Charge transfer with three strictly correlated electrons on 11 sites of a triangular lattice

A finite lattice model has three electrons, at most one per site. Along two unit vectors at 60°, the sites are A (1,0), B (0,1), C (1,1), D (4,0), E (5,0), F (6,0), G (3,1), H (4,1), J (5,1), K (6,1), L (5,2):

   A     D E F
  B C   G H J K
             L

The softened Coulomb pair energy 500/√(r² + 4) is rounded to w = 224, 189, 177, 151, 139, 121, 112, 100, 93, 88, 85, 79 at squared distances r² = 1, 3, 4, 7, 9, 13, 16, 21, 25, 28, 31, 36. For 0 ≤ x ≤ 0.5 the mean occupations are ρ = A x, B x, C 0.2, D 0.5 − x, E 0.4, F 0.3, G 0.4, H 0.5 − x, J 0.3, K 0.2, L 0.2. A plan is a mixture of configurations (lists of occupied sites) with these means, and V(x) is the least mean repulsion of any plan.

The pair energies are
    B   C   D   E   F   G   H   J   K   L
A 224 224 139 112  93 151 121 100  85  88
B     224 121 100  85 139 112  93  79  85
C         151 121 100 177 139 112  93 100
D             224 177 224 224 189 151 151
E                 224 189 224 224 189 177
F                     151 189 224 224 189
G                         224 177 139 151
H                             224 177 189
J                                 224 224
K                                     224

Lower bounds. For a potential u on the sites, let c be the least of repulsion minus summed u over the 165 configurations. Averaging over a plan gives V(x) ≥ c + Σ u_i ρ_i(x), a line of slope u_A + u_B − u_D − u_H. Each u below is optimal at the stated x, and a configuration that attains c is in brackets.
1. At x = 0, u = (24, 0, 49, 211, 216, 178, 182, 222, 213, 140, 140) has c = 403 − 424 = −21 (AFH) and Σuρ = 558.8 − 409x, so V ≥ 537.8 − 409x.
2. At x = 0.5, u = (29, 11, 46, 28, 45, 27, 34, 42, 58, 9, 0) has c = 436 − 133 = 303 (ACJ) and Σuρ = 103.1 − 30x, so V ≥ 406.1 − 30x.
3. Lines 1 and 2 cross at x ≈ 0.35, where u = (19, 0, 40, 148, 162, 141, 154, 163, 175, 121, 116) has c = 436 − 356 = 80 (AEJ) and Σuρ = 432.1 − 292x, so V ≥ 512.1 − 292x.
4. Lines 1 and 3 cross at x ≈ 0.22, where u = (24, 0, 49, 167, 170, 144, 168, 176, 177, 120, 120) has c = 395 − 336 = 59 (AFG) and Σuρ = 460.8 − 319x, so V ≥ 519.8 − 319x.
5. Lines 2 and 3 cross at x ≈ 0.40, where u = (25, 6, 46, 32, 46, 25, 38, 47, 59, 5, 0) has c = 436 − 130 = 306 (ACJ) and Σuρ = 108.5 − 48x, so V ≥ 414.5 − 48x.
6. Lines 3 and 4 cross at x ≈ 0.29, where u = (20, 0, 45, 159, 162, 136, 164, 172, 169, 116, 116) has c = 395 − 320 = 75 (AFG) and Σuρ = 442.8 − 311x, so V ≥ 517.8 − 311x.
7. Lines 2 and 5 cross at x ≈ 0.47, where u = (26, 7, 45, 31, 45, 26, 36, 44, 59, 7, 0) has c = 436 − 130 = 306 (ACJ) and Σuρ = 105.8 − 42x, so V ≥ 411.8 − 42x.
8. Lines 5 and 7 cross at x = 0.45, where u = (25, 6, 45, 31, 45, 25, 37, 45, 59, 6, 0) has c = 436 − 129 = 307 (ACJ) and Σuρ = 106.2 − 45x, so V ≥ 413.2 − 45x.

Upper bounds. At both ends, and wherever the highest line changes, a plan attains it:
x = 0: 0.2 DFH + 0.2 DHK + 0.2 EGJ + 0.2 EGL + 0.1 CDJ + 0.1 CFH costs 0.2·590 + 0.2·552 + 0.2·590 + 0.2·517 + 0.1·452 + 0.1·428 = 537.8.
Lines 1 and 4, x = 18/90 = 0.2: 0.2 AFH + 0.2 BDJ + 0.2 EGK + 0.2 EGL + 0.1 CDJ + 0.1 CFH costs 0.2·403 + 0.2·403 + 0.2·517 + 0.2·517 + 0.1·452 + 0.1·428 = 456.
Lines 4 and 6, x = 2/8 = 0.25: 0.25 BDJ + 0.2 EGK + 0.15 AFH + 0.1 CEL + 0.1 CFH + 0.1 EGL + 0.05 AFG + 0.05 AGJ costs 0.25·403 + 0.2·517 + 0.15·403 + 0.1·398 + 0.1·428 + 0.1·517 + 0.05·395 + 0.05·428 = 440.05.
Lines 6 and 3, x = 5.7/19 = 0.3: 0.2 AFH + 0.2 BDJ + 0.2 CEL + 0.2 EGK + 0.1 AGJ + 0.1 BFG costs 0.2·403 + 0.2·403 + 0.2·398 + 0.2·517 + 0.1·428 + 0.1·375 = 424.5.
Lines 3 and 5, x = 97.6/244 = 0.4: 0.2 AEL + 0.2 BFG + 0.2 CEK + 0.1 AFH + 0.1 AGJ + 0.1 BDJ + 0.1 BGJ costs 0.2·377 + 0.2·375 + 0.2·403 + 0.1·403 + 0.1·428 + 0.1·403 + 0.1·409 = 395.3.
Lines 5 and 8, x = 1.3/3 = 13/30: 0.3 BFG + 0.2 AEL + 2/15 CEK + 0.1 AGJ + 1/15 ACJ + 1/15 AHK + 1/15 BDJ + 1/15 BEJ costs 0.3·375 + 0.2·377 + (2/15)·403 + 0.1·428 + (1/15)·436 + (1/15)·383 + (1/15)·403 + (1/15)·417 = 393.7.
Lines 8 and 7, x = 1.4/3 = 7/15: 0.3 BFG + 0.2 AEL + 2/15 ACJ + 2/15 BEJ + 0.1 AGK + 1/15 CEK + 1/30 AHK + 1/30 BDJ costs 0.3·375 + 0.2·377 + (2/15)·436 + (2/15)·417 + 0.1·375 + (1/15)·403 + (1/30)·383 + (1/30)·403 = 392.2.
Lines 7 and 2, x = 5.7/12 = 0.475: 0.3 BFG + 0.2 AEL + 0.15 ACJ + 0.15 BEJ + 0.1 AGK + 0.05 CEK + 0.025 AHK + 0.025 BDK costs 0.3·375 + 0.2·377 + 0.15·436 + 0.15·417 + 0.1·375 + 0.05·403 + 0.025·383 + 0.025·351 = 391.85.
x = 0.5: 0.3 BFG + 0.2 ACJ + 0.2 AEL + 0.1 AGK + 0.1 BEJ + 0.1 BEK costs 0.3·375 + 0.2·436 + 0.2·377 + 0.1·375 + 0.1·417 + 0.1·368 = 391.1.
Mixing neighbouring plans attains it in between, so V is exact throughout. Its greatest sag below its end-to-end chord is 25.28, and relative to that the largest gap was 59% with 2 lines, 7.0% with 3, 4.4% with 4, 1.1% with 5, 0.40% with 6 and 0.20% with 7.

At a kink two potentials are optimal, so their difference stops a combination of counts n from fluctuating:
x | slope | in every optimal plan
0.2 | −409 → −319 | 23n(EH) + 22n(D) + 18n(J) + 17n(F) + 10n(KL) + 7n(G) = 40, and also n(DEF) = 1
0.25 | −319 → −311 | n(B) − n(DEFJ) = −1
0.3 | −311 → −292 | 6n(J) + 5n(FK) − n(A) − 5n(C) − 9n(H) − 10n(G) − 11n(D) = −5, and also n(CDGH) = 1
0.4 | −292 → −48 | n(ABC) = 1
13/30 | −48 → −45 | n(K) − n(CDEG) − 2n(H) = −1
7/15 | −45 → −42 | n(ABFK) − n(GH) = 1
0.475 | −42 → −30 | 6n(B) + 5n(A) + 4n(K) + 3n(CF) + 2n(EL) + n(J) − n(D) = 9
For any bias b between −292 and −48, V(x) − bx is least at x = 0.4.